22 + 12 unequal charges on the sphere S² with the Gaussian core exp(−3r²)

34 classical particles lie on the unit sphere in ℝ³: 22 of kind A with charge q = 1 and 12 of kind B with charge q = 4. A pair at chord distance r has the energy qq′ times exp(−3r²). Enclose the lowest total energy E₀.

Bounds are rounded outwards (lower ones down, upper ones up). Unless stated otherwise, gaps come from the printed bounds.

With t = x·y = 1 − r²/2, two unit charges have f(t) = exp(6t − 6). The zonal polynomials of S² are P₁ = t, P₂ = (3t² − 1)/2, P₃ = (5t³ − 3t)/2, P₄ = (35t⁴ − 30t² + 3)/8, … By the addition theorem, Σ_ij z_i z_j P_k(t_ij) ≥ 0 for any weights z.

First take z = q. Then any h = Σ c_k P_k ≤ f with c₁, c₂, … ≥ 0 gives E₀ ≥ [4900c₀ − 214h(1)]/2, as Σq = 70 and Σq² = 214. That is the Delsarte–Yudin problem for M = 2450/107 ≈ 22.897 equal particles. If their low multipoles vanished, a particle's partners would have Σ t^j = M⟨t^j⟩ − 1, with the uniform average ⟨t^j⟩, that is −1, 6.6324, −1, 3.5794, −1, 2.271, … The best h of degree m touches f at the nodes t of their Gauss or Radau rule, with weights w, and proves 107 Σ w f. The table skips some m, and uses the unrounded t and w.
m | t (w) | f(t) | lower bound
1 | −0.046 (21.9) | 0.001885 | 4.4
2 | −1 (5.44), 0.270 (16.46) | 6.144×10⁻⁶, 0.01249 | 22.0
3 | −0.601 (10.8), 0.496 (11.09) | 6.715×10⁻⁵, 0.04849 | 57.6
4 | −1 (2.37), −0.336 (10.99), 0.594 (8.53) | 6.144×10⁻⁶, 0.0003292, 0.08773 | 80.4
5 | −0.794 (5.81), −0.082 (9.43), 0.661 (6.65) | 2.112×10⁻⁵, 0.001513, 0.1305 | 94.39
7 | −0.900 (2.92), −0.494 (6.17), 0.116 (7.33), 0.697 (5.48) | 1.120×10⁻⁵, 0.0001282, 0.004977, 0.1628 | 99.43

A single h touches f at the same t for all pairs, whatever their charges. Instead give pairs of the kinds a and b their own h_ab = c_ab + Σ G_k[a, b] P_k ≤ f. If the matrices G_k are positive semidefinite, each multipole term T_k = ½ Σ_ij q_i q_j G_k[a_i, a_j] P_k(t_ij) is nonnegative, and E is a constant plus Σ_pairs qq′(f − h_ab) + Σ T_k. A certificate of degree 4, checked in interval arithmetic, is
h_AA = 0.05853 + 0.1792 P₁ + 0.198 P₂ + 0.1607 P₃ + 0.0833 P₄
h_AB = 0.0568 + 0.154 P₁ + 0.1661 P₂ + 0.1216 P₃ + 0.0527 P₄
h_BB = 0.0519 + 0.1324 P₁ + 0.1394 P₂ + 0.0942 P₃ + 0.0353 P₄
The G_k pass an exact positivity test, with determinants 1.0×10⁻⁵, 1.2×10⁻⁵, 0.00035, 0.00016. The constant is qq′c_ab for each pair, less ½q² Σ_k G_k[a, a] for each particle:
E₀ ≥ 231 × 0.05853 + 1056 × 0.0568 + 1056 × 0.0519 − 11 × 0.6212 − 96 × 0.4013 = 82.94963.

Semidefinite programs give the best certificates. The middle columns are the dual optimum's nearest shell with at least 0.05 partners, as t (partners), and are uncertified.
degree | A around A | A around B | B around B | lower bound | seconds
1 | 0.009 (21) | −0.031 (22) | −0.071 (11) | 4.4 | 0.09
2 | 0.345 (16.64) | 0.289 (16) | 0.233 (8.46) | 22.5 | 0.1
4 | 0.707 (10.45) | 0.614 (7.07) | 0.537 (4.92) | 83.0 | 0.2
7 | 0.875 (6.48) | 0.667 (3.77) | 0.613 (4.15) | 102.58 | 0.3
10 | 0.915 (4.38) | 0.656 (2.28) | 0.622 (4.51) | 103.075 | 0.6
16 | 1 (0.55) | 0.66 (2.23) | 0.622 (4.51) | 103.083 | 1.0
24 | 1 (0.47) | 0.66 (2.22) | 0.622 (4.51) | 103.086 | 1.6

The best of 800 numerical descents has its nearest pairs in these ranges (up to four in a row).
pairs | t (partners) | energy of all such pairs
A around A | 1 to 0.33 (9.18), 0.27 to 0.15 (1.36), 0.04 to −0.06 (1.82), −0.15 to −0.4 (2.27) | 30.8765
A around B | 0.76 to 0.44 (4.67), 0.38 to −0.34 (10.25), −0.42 to −0.85 (6), −0.97 to −1 (1.08) | 37.9822
B around B | 0.65 to 0.56 (3.67), 0.13 (0.17), 0.07 to −0.13 (2.5), −0.2 to −0.29 (1.5) | 34.8096
So 103.086 ≤ E₀ ≤ 103.669. Relative to the correlation energy (the 91.58 saved over random positions), the gap is 4.6% with a single h of degree 7, and with matrices 108% at degree 1, 89% at 2, 23% at 4, 1.2% at 7, 0.65% at 10, 0.64% at 16 and 0.64% at 24.

From unrounded values, the last gap comes from f − h on AB pairs (26%), f − h on BB pairs (14%), T₃ (12%), f − h on AA pairs (8%) and other terms, each no larger (40% in all). In the degree-24 certificate, the top eigenvectors of G₁, G₂, …, times the charges, weight a B 3.67, 3.61, 3.47, 3.22, 2.73, 1.87, 0.6, −0.99 times as much as an A, against the charge ratio 4.